A bulk donor with uniaxial chiral spin–orbit coupling, in a Zeeman field

In effective atomic units, H = ½p² + 0.4(σ_xp_x + σ_yp_y) + σ_zp_z − 0.2σ_z − 1/r, with Pauli matrices σ. Enclose E, the lowest level with J_z = L_z + σ_z/2 = 1/2, in the 3D continuum.

Bounds are rounded outwards (lower ones down, upper ones up). Gaps and percentages come from the printed numbers.

Without the attraction, H₀ has the lowest band ½p² − √((0.4p_x)² + (0.4p_y)² + (p_z − 0.2)²). At its minimum the spin lies along the field, and the energy is E₀ = −1²/2 − 0.2 = −0.7.

Absorbing the coupling into a matrix gauge field costs at most (0.16 + 0.16 + 1)/2, so the diamagnetic inequality gives E ≥ −0.5 − 0.66 − 0.2 = −1.36. Giving 0.245p² to the attraction puts its lowest level in this sector, n = 1, at −0.5/0.49. Then the band of H₀ − 0.245p² starts at −1²/1.02 − 0.2 = −301/255. Together, E ≥ −2.2009. From above, the trial function e^(−λr) with nℓ, m, spin = 1s, 0, ↑ has ⟨H⟩ = 0.5λ² − λ − 0.2, and λ = 1 gives E ≤ −0.7.

To prove E ≥ ε, show that H − ε has no negative eigenvalue. For a share t of the kinetic energy, write H − ε = [t(p² + λ²)/2 − 1/r] + W. The bracket is diagonal in the Sturmians, which are Coulomb functions with the common exponent λ and ⟨1/r⟩ = 1, here times i^ℓ. Its entries are tλn − 1, with n = radial nodes + ℓ + 1, so only the first few are negative. If W ≥ 0, then W ≥ WP(PWP)⁻¹PW for any projector P (Aronszajn), and with P on a few Sturmians that leaves a finite matrix. For one function φ, with w = ⟨s, Wφ⟩ on each Sturmian s, the determinant changes sign, so that one negative eigenvalue is lifted, if ⟨φ, Wφ⟩ + Σw²/(tλn − 1) < 0. Sturmians left out of a table have w = 0.

Take t = 0.37, λ = 1.8 and ε = −1.6. Then the band of H₀ − 0.185p² starts at −1²/1.26 − 0.2 = −313/315. That is at least ε + tλ²/2 = −1.0006, so W ≥ 0. For the single Sturmian φ with nℓ, m, spin = 1s, 0, ↑,
  Wφ = [1.134/r − 0.02 + 0.4(σ_xp_x + σ_yp_y) + σ_zp_z − 0.2σ_z]φ.
The table has each operator's element between s and φ at λ = 1. By scaling, w is their sum with the weights −0.02/1.8 ≈ −0.011111, 0.4, 1 and −0.2/1.8 ≈ −0.11111, plus 1.134 for s = φ.
s (nℓ, m, spin) | overlap | σ_xp_x + σ_yp_y | σ_zp_z | σ_z | w | tλn − 1 | w²/(tλn − 1)
1s, 0, ↑ | 1 | 0 | 0 | 1 | 1.012 | −0.334 | −3.066
2s, 0, ↑ | −√2/2 | 0 | 0 | −√2/2 | 0.08642 | 0.332 | 0.02250
2p, 1, ↓ | 0 | −1 | 0 | 0 | −0.4000 | 0.332 | 0.4819
2p, 0, ↑ | 0 | 0 | √2/2 | 0 | 0.7071 | 0.332 | 1.506
The last column and ⟨φ, Wφ⟩ = 1.012 add up to −0.044 < 0. That lifts the bracket's only negative entry, so E ≥ −1.6.

Now P takes all Sturmians with n ≤ N. The upper bound is Rayleigh–Ritz's in the same shells, with its own λ, and both are checked in interval arithmetic.
N | functions | λ | t | lower | upper | gap/binding | seconds, given λ
1 | 1 | 1.7 | 0.39 | −1.61 | −0.70 | 1.7 | 0.009
2 | 4 | 1.5 | 0.34 | −1.35 | −1.12 | 0.43 | 0.009
3 | 9 | 1.5 | 0.307 | −1.269 | −1.209 | 0.11 | 0.01
5 | 25 | 1.5 | 0.29 | −1.2414 | −1.2383 | 0.0057 | 0.01
7 | 49 | 1.5 | 0.29 | −1.240028 | −1.239904 | 2.3e-4 | 0.01
10 | 100 | 1.5 | 0.29 | −1.23997742 | −1.23997658 | 1.6e-6 | 0.02
14 | 196 | 1.5 | 0.29 | −1.23997710081 | −1.23997709994 | 1.6e-9 | 0.05
λ and t are only roughly tuned in each row, so a row can do worse than an earlier bound. The binding energy obeys 0.53997709994 ≤ E₀ − E ≤ 0.53997710081, and relative gaps use its lower end. The earlier lower bounds fall short of the best upper one by 22% (diamagnetic inequality), 178% (shared kinetic energy) and 67% (one-function projection).

Perturbation theory from −1/2 adds −0.2 at first order, and −0.66 (ℓ = 1) at second order. Its total, −1.360, is below the best lower bound by 22% of the binding energy.

Keeping only the lowest angular momenta, at N = 7 and the same λ, with t searched afresh:
max ℓ | its weight in ψ at N = 14 (uncertified) | lower | upper
0 | 0.5382 | −1.59 | −0.69
1 | 0.3420 | −1.35 | −1.142
2 | 0.0922 | −1.267 | −1.216
3 | 0.0221 | −1.2445 | −1.2351
4 | 0.0044 | −1.24088 | −1.2389

The best Ritz function's moments (uncertified), with the first trial's in brackets, are ⟨1/r⟩ ≈ 1.06 (1.00), ⟨r⟩ ≈ 1.40 (1.50), ⟨σ_xp_x + σ_yp_y⟩ ≈ −0.212 (0), ⟨σ_zp_z⟩ ≈ −0.949 (0) and ⟨σ_z⟩ ≈ 0.962 (1.00).

Other levels, bounded the same way:
sector | level | lower | upper | level − E ≥ | ≤
J_z = −1/2 | 1 | −0.88655 | −0.88654 | 0.35342 | 0.35344
J_z = 3/2 | 1 | −0.83978 | −0.83977 | 0.40019 | 0.40021
J_z = −3/2 | 1 | −0.7645 | −0.7628 | 0.4754 | 0.4772

Varying the Zeeman field:
Zeeman field | E₀ | binding at least | at most
0 | −0.5 | 0.55023 | 0.55024
0.1 | −0.6 | 0.54432 | 0.54434
0.2 | −0.7 | 0.53997 | 0.53998
0.4 | −0.9 | 0.53375 | 0.53376
0.8 | −1.3 | 0.52613 | 0.52614